Weighted cluster bounds for the infinite-U Hubbard model on a chain with four-rings and four sites per cell at n = 7/8

Spin-½ electrons move on an infinite one-dimensional lattice with sites A, B, C and D in each cell, and the operators c are projected so that no site is doubly occupied. Each cell's bonds, with the far end's cell offset in brackets, are of four types:
  α: A–C, B–C
  β: C–D
  γ: A–B(1)
  δ: C–C(1)
Coordination numbers are 2 for A and B, 5 for C, and 1 for D.

  H = −Σ_bonds t T_ij,

with T_ij = Σ_σ (c†_iσ c_jσ + h.c.) and n_i = n_i↑ + n_i↓. Here t = 1. There are n = 7/8 electrons per site, or 7/2 per cell, and e is the ground-state energy per site. How well do clusters of 2 to 10 sites bound e from below?

Bounds are rounded outwards (lower ones down, upper ones up), and levels are rounded down unless marked “about”; a tiny safety margin can shift even round values. Unless stated otherwise, gaps and percentages come from the printed numbers.

Single bonds. Sharing each site's terms equally among its bonds writes H − μ Σ n_i, with μ = 3.2, as a sum of two-site operators h.
  α, 2 per cell (1 = A, 2 = C): h = −T_12 − 1.6 n_1 − 0.64 n_2. With N = 0 to 2 electrons the lowest levels are 0, −1.12 − 0.04√769 ≥ −2.2293 and −2.24.
  β, 1 per cell (1 = C, 2 = D): h = −T_12 − 0.64 n_1 − 3.2 n_2. The levels are 0, −1.92 − 0.04√1649 ≥ −3.5444 and −3.84.
  γ, 1 per cell (1 = A, 2 = B): h = −T_12 − 1.6(n_1 + n_2). The levels are 0, −2.6 and −3.2.
  δ, 1 per cell (1 = C, 2 = C): h = −T_12 − 0.64(n_1 + n_2). The levels are 0, −1.64 and −1.28.
A cell has ⟨Σ n_i⟩ = 3.5, so e ≥ [2 × (−2.24) − 3.84 − 3.2 − 1.64 + 3.2 × 3.5]/4 = −0.4900.

Upper bounds come from trial states. Uncorrelated sites, filled at random, have energy 0. A Fermi sea with one fixed spin direction on each site (a net spin of 0.44 per site) gives e ≤ −0.3401. Matrix-product states of bond dimension 16, 40 and 100 give e ≤ −0.3400, −0.3401 and −0.3404. A gap is the distance from a lower bound to −0.3404, relative to the energy 0.3404 gained over the uncorrelated sites.

Anderson's clusters. Averaging a ground state over the lattice's symmetries keeps its energy and gives equivalent terms equal means. The equivalent sites are A ~ B. So if a cluster operator h has the same total coefficient, for each type of term, as one cell of H − μ Σ n_i, then 4e − 3.5μ = ⟨h⟩, which is at least the lowest level λ of h over all sectors of particle number and Sᶻ. Each bound has its own best μ, and a cluster's means refer to a mixture of the lowest states of h with the right density. Several clusters (I, II, …) may share h, and then their λ add. In equal sharing, each of them counts once for every symmetric copy that it has per cell. The table gives the lower bound on e when each total is shared equally, and when the shares are optimized. Sites are named by position, so B1 is site B of cell 1.
row | sites | shape | bonds | largest sector | equal weights | optimized | gap | seconds
(a) | A0 C0 D0; A0 C0 B1; A0 C0 C1 | path; path; path | 1α 1β; 1α 1γ; 1α 1δ | 6 | −0.4543 | −0.4018 | 18% | <0.1
(b) | A0 C0 B1; C0 D0 C1 | path; path | 1α 1γ; 1β 1δ | 6 | −0.4507 | −0.4018 | 18% | <0.1
(c) | A0 C0 B1 C1; A0 B0 C0 D0 | 4-ring; star | 2α 1γ 1δ; 2α 1β | 12 | −0.4361 | −0.4018 | 18% | <0.1
(d) | A0 C0 B1 C1; A0 C0 D0 B1 | 4-ring; path | 2α 1γ 1δ; 1α 1β 1γ | 12 | −0.4557 | −0.4018 | 18% | <0.1
(e) | A0 C0 D0 B1 C1 | 4-ring, one dangling site | 2α 1β 1γ 1δ | 30 | −0.4036 | −0.4018 | 18% | <0.1
(f) | A0 C0 D0 B1 C1 D1 | 4-ring, two dangling sites | 2α 2β 1γ 1δ | 90 | −0.4018 | −0.4018 | 18% | <0.1
(g) | A0 B0 C0 D0 B1 C1 D1 | 4-ring, three dangling sites | 3α 2β 1γ 1δ | 210 | −0.4090 | −0.4018 | 18% | 0.2
(h) | A0 C0 A1 B1 C1 D1 C2 | 4-ring, three dangling sites | 3α 1β 1γ 2δ | 210 | −0.4320 | −0.3769 | 11% | 0.4
(i) | A0 C0 A1 B1 C1 D1 B2 C2 | two 4-rings, one dangling site | 4α 1β 2γ 2δ | 560 | −0.3951 | −0.3675 | 8.0% | 0.5
(j) | A0 C0 D0 A1 B1 C1 D1 B2 C2 | two 4-rings, two dangling sites | 4α 2β 2γ 2δ | 1680 | −0.3770 | −0.3639 | 6.9% | 3
(k) | A0 C0 D0 A1 B1 C1 D1 B2 C2 D2 | two 4-rings, three dangling sites | 4α 3β 2γ 2δ | 4200 | −0.3706 | −0.3616 | 6.2% | 7
With equal weights (d), (g) and (h) each lose to some smaller cluster. Optimized, (i) with 8 sites beats every equal-weight row.

Number the sites as listed, from 1. Row (a) has bonds α 12, β 23 in I, α 12, γ 13 in II and α 12, δ 23 in III. Its optimized weights, at μ = 3.21, round to
  h on I = −0.93 T_12 − T_23 − 2.05 n_1 − 0.73 n_2 − 3.21 n_3.
  h on II = −0.39 T_12 − T_13 − 1.87 n_1 − n_3 − 0.18 n_2.
  h on III = −0.68 T_12 − T_23 − 1.5 n_1 − 1.3 n_2 − n_3.
With 0, 1, 2, … electrons the lowest levels are about 0.00, −3.63, −5.993, −5.990 on I; 0.00, −2.57, −3.046, −3.050 on II; 0.00, −2.46, −3.804, −3.800 on III. The proved minima give e ≥ [−5.9927 − 3.0501 − 3.8038 + 3.21 × 3.5]/4 = −0.4029. A separate certificate, not shown, has less rounded coefficients, and its own minima over all particle numbers give −0.4018.

Row (b) has bonds α 12, γ 13 in I and β 12, δ 13 in II. Its optimized weights, at μ = 3.21, round to
  h on I = −2 T_12 − T_13 − 5.42 n_1 − n_3 − 0.9 n_2.
  h on II = −T_12 − T_13 − 1.31 n_1 − n_3 − 3.21 n_2.
The levels are about 0.00, −6.34, −7.324, −7.320 on I; 0.00, −3.70, −5.521, −5.520 on II. The proved minima give e ≥ [−7.3236 − 5.5208 + 3.21 × 3.5]/4 ≥ −0.4024. A separate certificate with less rounded coefficients gives −0.4018.

Row (d) has bonds α 12 34, γ 13, δ 24 in I and α 12, β 23, γ 14 in II. Its optimized weights, at μ = 3.21, round to
  h on I = −1.31(T_12 + T_34)/2 − 0.01 T_13 − T_24 − 2.91(n_1 + n_3)/2 − 2.59(n_2 + n_4)/2.
  h on II = −0.69 T_12 − T_23 − 0.99 T_14 − 2.52 n_1 − 0.99 n_4 − 0.62 n_2 − 3.21 n_3.
The levels are about 0.00, −2.66, −4.41, −5.502, −5.500 on I; 0.00, −3.63, −6.68, −7.342, −7.340 on II. The proved minima give e ≥ [−5.5016 − 7.3418 + 3.21 × 3.5]/4 = −0.4021. A separate certificate with less rounded coefficients gives −0.4018.

Row (j) has bonds α 12 46 56 89, β 23 67, γ 15 48, δ 26 69. In its certificate, at μ = 1.85, h is the sum over rows of the coefficient times the average of the operators.
operators | equal share | mean at equal shares (uncertified) | optimized coefficient, rounded
T_ij on α bonds, total −2:
  T_12 | 1/4 | 0.31 | −0.17
  T_46 | 1/4 | 0.37 | −0.89
  T_56 | 1/4 | 0.36 | −0.83
  T_89 | 1/4 | 0.19 | −0.11
T_ij on β bonds, total −1:
  T_23 | 1/2 | 0.21 | −0.55
  T_67 | 1/2 | 0.28 | −0.45
T_ij on γ bonds, total −1:
  T_15 | 1/2 | 0.18 | −0.49
  T_48 | 1/2 | 0.15 | −0.51
T_ij on δ bonds, total −1:
  T_26 | 1/2 | 0.50 | −0.53
  T_69 | 1/2 | 0.46 | −0.47
n_i on A and B, total −3.7:
  n_1 | 1/4 | 0.89 | −0.43
  n_4 | 1/4 | 0.91 | −1.53
  n_5 | 1/4 | 0.90 | −1.39
  n_8 | 1/4 | 0.94 | −0.35
n_i on C, total −1.85:
  n_2 | 1/3 | 0.74 | −0.36
  n_6 | 1/3 | 0.59 | −1.4
  n_9 | 1/3 | 0.85 | −0.09
n_i on D, total −1.85:
  n_3 | 1/2 | 0.95 | −1.13
  n_7 | 1/2 | 0.95 | −0.72
The levels are about 0.00, −2.86, −4.60, −5.99, −6.96, −7.53, −7.84, −7.933, −7.930, −7.40. The proved minimum gives e ≥ [−7.9326 + 1.85 × 3.5]/4 = −0.3644. A separate certificate with less rounded coefficients gives −0.3639. Equal weights let ⟨n_9⟩ exceed ⟨n_6⟩ by 0.26, and the optimum brings both to about 0.71.

Reweighting (j) gains 0.0131, or 36% of its gap at equal weights. By the unrounded bounds of separate runs, reweighting only n_i gives 84% of that gain and only T_ij gives 25%.

The gap 0.0235 of (j) splits among the terms of H by the difference of their uncertified means:
term | coefficient per site | mean in the bound | in the best trial state | part of the gap
T_ij on α bonds | −0.5 | 0.3062 | 0.2997 | 0.0033
T_ij on β bonds | −0.25 | 0.2128 | 0.2135 | −0.0002
T_ij on γ bonds | −0.25 | 0.1536 | 0.1561 | −0.0006
T_ij on δ bonds | −0.25 | 0.4768 | 0.3927 | 0.0210

Result: −0.3616 ≤ e ≤ −0.3404, a gap of 6.2%. The lower bound comes from row (k), by a separate certificate that is not shown.